A one-dimensional mixture of three Bose gases and one Fermi gas with contact repulsion

Spinless particles fill an infinite line, with ħ = 1, total density 1 and pair potentials λc δ(x − x′). We bound the ground-state energy per particle, E, at λ = 0.02, 0.1, 0.5 and 5.

Species | Density | Mass | c with A | c with B | c with C | c with D
A (boson) | 0.1 | 1 | 8 | 2 | 3 | 0
B (boson) | 0.2 | 2 | 2 | 4 | 2 | 6
C (boson) | 0.4 | 4 | 3 | 2 | 5 | 2
D (fermion) | 0.3 | 4 | 0 | 6 | 2 | –

Bounds on E and e(γ) are rounded outwards (lower ones down, upper ones up). Gaps come from the printed numbers.

A Lieb–Liniger gas of density n, inverse mass μ and coupling g has the energy density μn³e(γ)/2, with γ = g/(μn). Here e rises from γ at weak coupling to π²/3, and is enclosed from its integral equation, at the unrounded γ. The lowest state of any symmetry is bosonic, so this is a lower bound for any set of species that share μ and g. Split H into such pieces, where the μ's of those that hold a species add to at most its 1/mass, and the g's of those that hold a pair to at most its λc. The pieces' energies add to a lower bound. Like fermions never meet, so their coupling counts as ∞.

λ | Piece | n | μ | g | γ | e(γ) ≥ | Energy
0.02 | BCD | 0.9 | 0.047 | 0.04 | 0.946 | 0.6122 | 0.01049
0.02 | AB | 0.3 | 0.453 | 0.04 | 0.294 | 0.2321 | 0.00142
0.02 | AC | 0.5 | 0.203 | 0.06 | 0.591 | 0.4206 | 0.00534
0.02 | A | 0.1 | 0.344 | 0.06 | 1.74 | 0.9578 | 0.00016
0.02 | D | 0.3 | 0.203 | ∞ | ∞ | 3.289 | 0.00901
So E ≥ 0.0264. Unused coupling: BD 0.08.
0.1 | BCD | 0.9 | 0.13 | 0.2 | 1.71 | 0.9447 | 0.0448
0.1 | AB | 0.3 | 0.28 | 0.04 | 0.476 | 0.3512 | 0.0013
0.1 | AC | 0.5 | 0.115 | 0.3 | 5.22 | 1.803 | 0.0130
0.1 | BD | 0.5 | 0.085 | 0.16 | 3.76 | 1.534 | 0.0081
0.1 | A | 0.1 | 0.605 | 0.46 | 7.60 | 2.107 | 0.0006
0.1 | D | 0.3 | 0.035 | ∞ | ∞ | 3.289 | 0.0016
So E ≥ 0.069. Unused coupling: AB 0.16, BD 0.24.
0.5 | BCD | 0.9 | 0.225 | 1 | 4.94 | 1.758 | 0.1442
0.5 | AB | 0.3 | 0.25 | 0.75 | 10.0 | 2.310 | 0.0078
0.5 | AC | 0.5 | 0.025 | 1.5 | 120 | 3.182 | 0.0050
0.5 | BD | 0.5 | 0.025 | 0.245 | 19.6 | 2.714 | 0.0042
0.5 | A | 0.1 | 0.725 | 1.75 | 24.1 | 2.808 | 0.0010
So E ≥ 0.162. Unused coupling: AB 0.25, BB 0.005, BD 1.755.
5 | BCD | 0.9 | 0.25 | 10 | 44.4 | 3.013 | 0.2746
5 | AB | 0.3 | 0.25 | 10 | 133 | 3.193 | 0.0108
5 | A | 0.1 | 0.75 | 30 | 400 | 3.257 | 0.0012
So E ≥ 0.286. Unused coupling: AC 15, BD 20, CC 15.

From above, a group of species shares one Lieb–Liniger wavefunction, with μ averaged over its particles and g over its pairs. Groups that overlap are independent, and add the mean field λc n n′ for each two of their species. Separate domains divide the line; n is then the density inside one, and its energy is weighted by its share.

λ | Group | Domain (share) | n | μ | g | γ | e(γ) ≤ | Energy
0.02 | A | 1 (1) | 0.1 | 1 | 0.16 | 1.60 | 0.9024 | 0.00045
0.02 | B | 1 (1) | 0.2 | 0.5 | 0.08 | 0.800 | 0.5372 | 0.00107
0.02 | C | 1 (1) | 0.4 | 0.25 | 0.1 | 1.00 | 0.6393 | 0.00511
0.02 | D | 1 (1) | 0.3 | 0.25 | ∞ | ∞ | 3.290 | 0.01110
Mean field adds 0.01840, so E ≤ 0.0362.
0.1 | A | 1 (0.79) | 10/79 | 1 | 0.8 | 6.32 | 1.961 | 0.0016
0.1 | C | 1 (0.79) | 40/79 | 0.25 | 0.5 | 3.95 | 1.575 | 0.0202
0.1 | D | 1 (0.79) | 30/79 | 0.25 | ∞ | ∞ | 3.290 | 0.0178
0.1 | B | 2 (0.21) | 20/21 | 0.5 | 0.4 | 0.840 | 0.5583 | 0.0253
Mean field adds 0.0456, so E ≤ 0.111.
0.5 | A | 1 (0.38) | 5/19 | 1 | 4 | 15.2 | 2.580 | 0.0089
0.5 | D | 1 (0.38) | 15/19 | 0.25 | ∞ | ∞ | 3.290 | 0.0769
0.5 | BC | 2 (0.62) | 30/31 | 1/3 | 16/9 | 5.51 | 1.850 | 0.1733
So E ≤ 0.260.
5 | A | 1 (0.33) | 10/33 | 1 | 40 | 132 | 3.193 | 0.0147
5 | D | 1 (0.33) | 10/11 | 0.25 | ∞ | ∞ | 3.290 | 0.1020
5 | B | 2 (0.26) | 10/13 | 0.5 | 20 | 52.0 | 3.052 | 0.0903
5 | C | 3 (0.41) | 40/41 | 0.25 | 25 | 103 | 3.166 | 0.1507
So E ≤ 0.358.

Method | λ = 0.02 | λ = 0.1 | λ = 0.5 | λ = 5
E ≥, pieces of one species (0.04 s per λ) | 0.0177 | 0.029 | 0.040 | 0.045
E ≥, pieces of up to two species (0.1 s) | 0.0238 | 0.056 | 0.110 | 0.153
E ≥, pieces of up to three species (0.1 s) | 0.0264 | 0.069 | 0.162 | 0.286
E ≥, pieces of up to four species (0.1 s) | 0.0264 | 0.069 | 0.162 | 0.286
E ≤, all independent | 0.0362 | 0.122 | 0.501 | 4.646
E ≤, one group | 0.6169 | 0.617 | 0.617 | 0.617
E ≤, all apart | 0.0825 | 0.196 | 0.386 | 0.539
E ≤, best grouping | 0.0362 | 0.111 | 0.260 | 0.358
best gap/upper bound | 27% | 38% | 38% | 20%